Effective mass along ∇x from the ground state's density, in a tetragonal lattice with space group P4₂nm

In the infinite continuum, H = −∇² + (∇²√ρ)/√ρ has ground state √ρ, where

ρ = 1 − 0.4 C₁ + 0.2 C₂ − 0.4 C₃
C₁ = cos x cos z + cos y cos z
C₂ = cos x sin z + cos y sin z
C₃ = sin x sin y cos z

The coordinates are the phases of the reciprocal basis vectors, in which ∇² = ∂x² + ∂y² + 0.75∂z². For small k along ∇x the lowest band is φ|k|². Bound φ = m/m*, which is also a mean-field condensate's superfluid fraction at this density.

Bounds are rounded outwards (lower ones down, upper ones up). Percentages come from the printed numbers.

For periodic u, the state √ρ exp(iκ(x + u)) has energy κ²J, where J = ⟨ρ|∇(x + u)|²⟩ is a mean over the cell. The best u is exact to order κ², so φ = min J. Subdividing the cell proves 0.1 ≤ ρ ≤ 1.9, so φ ≥ 0.1. By Cauchy–Schwarz, any conserved current also gives a lower bound. A uniform one gives φ ≥ 1/⟨1/ρ⟩ ≥ 0.82, and straight streamlines (Leggett) the mean of each line's harmonic mean, φ ≥ 0.91. At fixed x, ρ averages to 1, so no u(x) improves on φ ≤ 1.

Any u has a residual r = ∇·ρ∇(x + u), and correcting it would lower J by exactly ⟨r (−∇·ρ∇)⁻¹ r⟩. Replacing ρ there by its extremes puts the minimum between J − R/0.1 and J − R/1.9, where R = ⟨r (−∇²)⁻¹ r⟩. These 20 waves are needed, with −∇²f = tf:

wave | t | mean square
f₁ = sin x sin z | 1.75 | 1/4
f₂ = sin x cos z | 1.75 | 1/4
f₃ = cos x sin y cos z | 2.75 | 1/8
f₄ = sin y | 1 | 1/2
f₅ = sin x cos y | 2 | 1/4
f₆ = sin 2x | 4 | 1/2
f₇ = sin y sin 2z | 4 | 1/4
f₈ = sin y cos 2z | 4 | 1/4
f₉ = cos 2x sin y | 5 | 1/4
f₁₀ = cos x sin 2y | 5 | 1/4
f₁₁ = sin x cos y sin 2z | 5 | 1/8
f₁₂ = sin x cos y cos 2z | 5 | 1/8
f₁₃ = sin 2x sin 2z | 7 | 1/4
f₁₄ = sin 2x cos 2z | 7 | 1/4
f₁₅ = sin 2x cos 2y | 8 | 1/4
f₁₆ = cos 2x sin y sin 2z | 8 | 1/8
f₁₇ = cos 2x sin y cos 2z | 8 | 1/8
f₁₈ = cos x sin 2y sin 2z | 8 | 1/8
f₁₉ = cos x sin 2y cos 2z | 8 | 1/8
f₂₀ = sin 2x cos 2y cos 2z | 11 | 1/8

∇x·∇C₁ = −f₂, ∇x·∇C₂ = −f₁ and ∇x·∇C₃ = f₃. So u = 0 has r = −0.2 f₁ + 0.4 f₂ − 0.4 f₃ and R = 0.2²×(1/4)/1.75 + 0.4²×(1/4)/1.75 + 0.4²×(1/8)/2.75 ≈ 0.03584, giving 0.641 ≤ φ ≤ 0.982, which gains nothing from below. Next vary u in f₁, f₂ and f₃.

−∇·(C₁∇f₁) = (5/4) f₁₁ + (7/8) f₁₃
−∇·(C₂∇f₁) = (1/2) f₅ + (1/2) f₆ − (5/4) f₁₂ − (7/8) f₁₄
−∇·(C₃∇f₁) = (3/8) f₇ − (7/8) f₁₆
−∇·(C₁∇f₂) = (1/2) f₅ + (1/2) f₆ + (5/4) f₁₂ + (7/8) f₁₄
−∇·(C₂∇f₂) = (5/4) f₁₁ + (7/8) f₁₃
−∇·(C₃∇f₂) = (3/8) f₈ − (1/2) f₉ − (7/8) f₁₇
−∇·(C₁∇f₃) = (1/4) f₄ + (5/8) f₈ + (3/4) f₉ + (3/4) f₁₀ + (9/8) f₁₇ + (9/8) f₁₉
−∇·(C₂∇f₃) = (5/8) f₇ + (9/8) f₁₆ + (9/8) f₁₈
−∇·(C₃∇f₃) = (1/4) f₆ + (7/16) f₁₄ − (1/2) f₁₅ − (11/16) f₂₀

With coefficients c₁, c₂ and c₃, J = 1 + 0.1 c₁ − 0.2 c₂ + 0.1 c₃ + 0.4375 c₁² + 0.4375 c₂² + 0.34375 c₃². Near its minimum, u = −0.11 f₁ + 0.23 f₂ − 0.15 f₃ has J ≈ 0.9642 and
r = −0.0075 f₁ − 0.0025 f₂ + 0.0125 f₃ − 0.015 f₄ + 0.057 f₅ + 0.042 f₆ + 0.00225 f₇ − 0.003 f₈ − 0.091 f₉ − 0.045 f₁₀ − 0.1125 f₁₁ + 0.0875 f₁₂ − 0.07875 f₁₃ + 0.035 f₁₄ + 0.03 f₁₅ + 0.07225 f₁₆ − 0.148 f₁₇ + 0.03375 f₁₈ − 0.0675 f₁₉ + 0.04125 f₂₀.
Then R ≈ 0.00260 (its largest parts being 16% from f₉, 16% from f₅ and 13% from f₁₇), so 0.938 ≤ φ ≤ 0.963. The best u has the symmetry of ∇x·∇ρ, and all such waves up to a cutoff give:

symmetrized waves in u | J ≤ | φ ≥ | φ ≤ | width/(1 − φ) | time
6 with t ≤ 2.75 | 0.964 | 0.942 | 0.963 | 53% | 1 ms
15 with t ≤ 5 | 0.963 | 0.951 | 0.962 | 28% | 1 ms
33 with t ≤ 9 | 0.9611 | 0.9587 | 0.9610 | 5.9% | 1 ms
76 with t ≤ 16 | 0.96081 | 0.96015 | 0.96078 | 1.6% | 2 ms
168 with t ≤ 26.75 | 0.96072 | 0.96059 | 0.96071 | 0.31% | 4 ms
374 with t ≤ 45.75 | 0.960694 | 0.960678 | 0.960694 | 0.041% | 12 ms
496 with t ≤ 55 | 0.9606920 | 0.9606849 | 0.9606916 | 0.017% | 19 ms

So 1.0409167 ≤ m*/m ≤ 1.0409241. Second order in ρ − 1 gives 1 − 0.03584, which is provably too high, by about 8.8% of 1 − φ. Along ∇z, φ lies in [0.9467, 0.9468], so that direction is heavier.

Changing the modulation gives:

ρ | second order | certified φ
1 − 0.2 C₁ + 0.1 C₂ − 0.2 C₃ | 0.9910 | [0.9908, 0.9909]
1 + 0.2 C₂ − 0.4 C₃ | 0.9870 | [0.9867, 0.9868]
1 − 0.4 C₁ − 0.4 C₃ | 0.9699 | [0.9675, 0.9676]
1 − 0.4 C₁ + 0.2 C₂ | 0.9714 | [0.9692, 0.9693]